Weighted clusters for the spin-1/2 Heisenberg model on the staggered dimer square lattice, J = (0.5, 0.6, 1)

Spins 1/2 sit on the infinite staggered dimer square lattice. Its 2D cell has two sites (A1, A2), and A2(−1,1) is A2 shifted by (−1,1) cells. Each cell's four bonds form three symmetry classes:
class 1, J₁ = 0.5: A1–A2 (making dimers)
class 2, J₂ = 0.6: A1–A2(−1,1) (making dimers)
class 3, J₃ = 1: A1–A2(−1,0), A1–A2(0,1) (making chains)
H = Σ J Sᵢ·Sⱼ counts each bond once, with ħ = 1. Bound the ground-state energy per site, e.

Bounds are rounded outwards (lower ones down, upper ones up). Unless stated otherwise, gaps and percentages come from the printed numbers.

Let c₁, c₂, c₃ be the means of ⟨S·S⟩ over each class. Then e = 0.25 c₁ + 0.3 c₂ + c₃. Adding angular momenta shows c₁ + 2c₃ ≥ −5/4 on a three-arm star (A1, A2, A2(−1,0), A2(0,1)), c₂ + 2c₃ ≥ −5/4 on a three-arm star (A1, A2(−1,0), A2(0,1), A2(−1,1)) and c₁ + c₂ + 2c₃ ≥ −3/2 on a four-arm star (A1, A2, A2(−1,0), A2(0,1), A2(−1,1)). Multiplying by 0.2, 0.25 and 0.05 and summing gives e ≥ −0.6375.

Any state bounds e from above. These repeat a unit along the given cell vectors, perhaps with commuting or disjoint gates on top, so that interval arithmetic can evaluate them on the infinite lattice.
optimized unit | repeated by | e ≤
two unentangled spins | (1,0) (0,1) | −0.3875 + 10⁻⁶
two spins with 4 commuting gates exp(−iθSᶻSᶻ), one a bond, in local axes | (1,0) (0,1) | −0.5098
one 16-site cluster | (2,−2) (1,3) | −0.5012
one 16-site cluster joined by four 4-site gates | (2,−2) (1,3) | −0.5276

For Anderson's cluster bound, spread one cell's total couplings, 0.5 for c₁, 0.6 for c₂ and 2 for c₃, over the matching terms in a cluster, to make an operator W. Averaged over its symmetry copies, ⟨W⟩ = 2e in the ground state, so e ≥ λ/2 for its lowest eigenvalue λ. The weights can be tuned, and other terms added with weights that cancel over equivalent places, since neither changes that average. These are six of 50 clusters tried with tuned weights, each the best trade-off of bound and simplicity in its size range, except IV, picked as a weaker contrast:
I, A1 with its four neighbours: A1, A2(−1,1), A2, A2(−1,0), A2(0,1)
II, A1 with its four neighbours and three further sites: A1, A2(−1,1), A2, A1(−1,1), A2(−1,0), A2(0,1), A1(1,1), A1(−1,−1)
III, A1 with its four neighbours and six further sites: A1, A2(−1,1), A2, A2(−1,0), A2(0,1), A1(−1,0), A1(0,1), A1(1,0), A1(0,−1), A1(1,1), A1(−1,−1)
IV, a class-1 bond with its six neighbours and four further sites: A1, A2, A1(1,−1), A2(−1,1), A1(1,0), A1(0,−1), A2(−1,0), A2(0,1), A1(−1,0), A1(0,1), A2(1,0), A2(0,−1)
V, A1 with its four neighbours and eight further sites: A1, A2(−1,1), A2, A1(−1,1), A1(1,−1), A2(−1,0), A2(0,1), A1(−1,0), A1(0,1), A1(1,0), A1(0,−1), A1(1,1), A1(−1,−1)
VI, a class-1 bond with its six neighbours and eight further sites: A1, A2, A1(1,−1), A2(−1,1), A1(1,0), A1(0,−1), A2(−1,0), A2(0,1), A1(−1,0), A1(0,1), A2(1,0), A2(0,−1), A1(1,1), A1(−1,−1), A2(1,1), A2(−1,−1)

The table has certified lower bounds on e, with the number of free weights in brackets. The gap is from a row's best bound to the best trial state's energy, relative to that energy's magnitude, 0.5276.
cluster | sites | bonds by class | equal weights | tuned weights | added pair terms | added four-site terms | gap | seconds
I | 5 | 1+1+2 | −0.6016 | none free | −0.6012 (1) | none free | 14% | <0.1
II | 8 | 2+1+4 | −0.7075 | −0.5963 (2) | −0.5931 (5) | none free | 12% | 0.2
III | 11 | 3+3+8 | −0.5905 | −0.5701 (5) | −0.5623 (17) | −0.5615 (147) | 6.4% | 35
IV | 12 | 5+4+8 | −0.6267 | −0.5882 (3) | −0.5802 (7) | −0.5777 (33) | 9.5% | 1
V | 13 | 4+4+8 | −0.5809 | −0.5659 (7) | −0.5548 (28) | not run | 5.2% | 2
VI | 16 | 7+4+12 | −0.5925 | −0.5630 (5) | −0.5560 (17) | not run | 5.4% | 20
On V, tuned weights close 28% of the gap from −0.5809 and added pair terms 21%. The 11 sites of III beat the 12 of IV by 0.0162.

Number the sites of V from 1 to 13. Each row's terms share its weight evenly.
for | terms | equal weight | mean in a ground state of that W | tuned weight
c₁ | 1–3 | 0.125 | −0.228 | 0.24
c₁ | 2–4 | 0.125 | −0.271 | 0.06
c₁ | 6–8, 7–9 | 0.25 | −0.244 | 0.2
c₂ | 1–2 | 0.15 | −0.242 | 0.3
c₂ | 3–5 | 0.15 | −0.307 | 0.06
c₂ | 6–11, 7–10 | 0.3 | −0.268 | 0.24
c₃ | 1–6, 1–7 | 0.5 | −0.352 | 1.1
c₃ | 2–8, 2–9 | 0.5 | −0.448 | 0.25
c₃ | 3–10, 3–11 | 0.5 | −0.439 | 0.22
c₃ | 6–13, 7–12 | 0.5 | −0.511 | 0.43
Equal weights let c₃ be −0.511 on 6–13 but −0.352 on the equivalent 1–6. Tuning gives these two terms the weights 0.22 and 0.55, and both means become −0.418 in a mixture of the tuned W's lowest states. For total Sᶻ = 1/2, 3/2, 5/2, 7/2, 9/2, W's lowest levels are −1.1318, −1.1318, −1.1318, −0.9278, −0.6717, and no other sector goes below the least of them. With these rounded weights, interval Cholesky factorization proves W ≥ −1.1319, so e ≥ −0.5660. The table's −0.5659 comes from a separate certificate, with the weights tuned to seven decimals.

That optimum still tells apart operators that the lattice makes equivalent. Added terms equalize the sets (a), (b) and (c) in turn, each the best of up to four tried, using 13 of the 21 further free weights.
set | added terms | mean just before its turn | weight
(a) | S·S on 1–8, 1–9 | 0.193 | −0.178
(a) | S·S on 1–10, 1–11 | 0.194 | −0.159
(a) | S·S on 2–6, 2–7 | 0.196 | −0.05
(a) | S·S on 3–6, 3–7 | 0.197 | −0.074
(a) | S·S on 4–8, 4–9 | 0.231 | 0.06
(a) | S·S on 5–10, 5–11 | 0.231 | 0.062
(a) | S·S on 8–13, 9–12 | 0.226 | 0.159
(a) | S·S on 10–12, 11–13 | 0.229 | 0.18
(b) | S·S on 1–4 | 0.152 | −0.071
(b) | S·S on 1–5 | 0.155 | −0.07
(b) | S·S on 2–3 | 0.176 | 0.039
(b) | S·S on 8–11, 9–10 | 0.216 | 0.102
(c) | S·S on 1–12, 1–13 | 0.208 | 0.017
(c) | S·S on 6–7 | 0.207 | −0.097
(c) | S·S on 8–9 | 0.243 | 0.043
(c) | S·S on 10–11 | 0.241 | 0.037
The ten earlier weights are now 0.192, 0.054, 0.254, 0.241, 0.056, 0.303, 1.175, 0.16, 0.146, 0.519. With this rounding, W ≥ −1.1116, so e ≥ −0.5558, a gain of 0.0102. With unrounded weights, the three steps bring 60%, 32% and 8% of the gain. The table's −0.5548 comes from a separate certificate, with all 28 free weights tuned to seven decimals.

The best lower bound is the table's entry for V with added pair terms, whose certificate isn't printed. So −0.5548 ≤ e ≤ −0.5276, which is 0.1401 to 0.1673 below the unentangled state's −0.3875. Quantum Monte Carlo on 968 sites at temperature 1/40 gives an uncertified −0.5340 ± 0.0001, 76% of the way from the lower bound to the upper.
uncertified mean | optimum of cluster V | best trial state | difference × coefficient in e
c₁ | −0.2602 | −0.2465 | 0.0034
c₂ | −0.2789 | −0.2647 | 0.0043
c₃ | −0.4060 | −0.3866 | 0.0194
The last column adds up to 0.0271, which differs from cluster V's gap of 0.0272 owing to rounding.

Retuning cluster V, without added terms, at other values of J₂ gives these bounds, beside its uncertified means:
J₂ | e ≥ | c₁ | c₂ | c₃
0 | −0.5035 | −0.22 | −0.14 | −0.45
0.2 | −0.5197 | −0.24 | −0.18 | −0.44
0.4 | −0.5405 | −0.25 | −0.23 | −0.43
0.8 | −0.5961 | −0.26 | −0.33 | −0.40
1 | −0.6310 | −0.26 | −0.37 | −0.38
1.4 | −0.7144 | −0.24 | −0.46 | −0.33
Used as a trial state at another J₂, the original ground state has energy e + (0.5 c₂)(J₂ − 0.6), which can't be below that row's bound. Since e ≤ −0.5276, J₂ = 1.4 gives c₂ ≥ (−0.7144 + 0.5276)/0.4 ≥ −0.467 and J₂ = 0 gives c₂ ≤ (−0.5035 + 0.5276)/(−0.3) ≤ −0.080.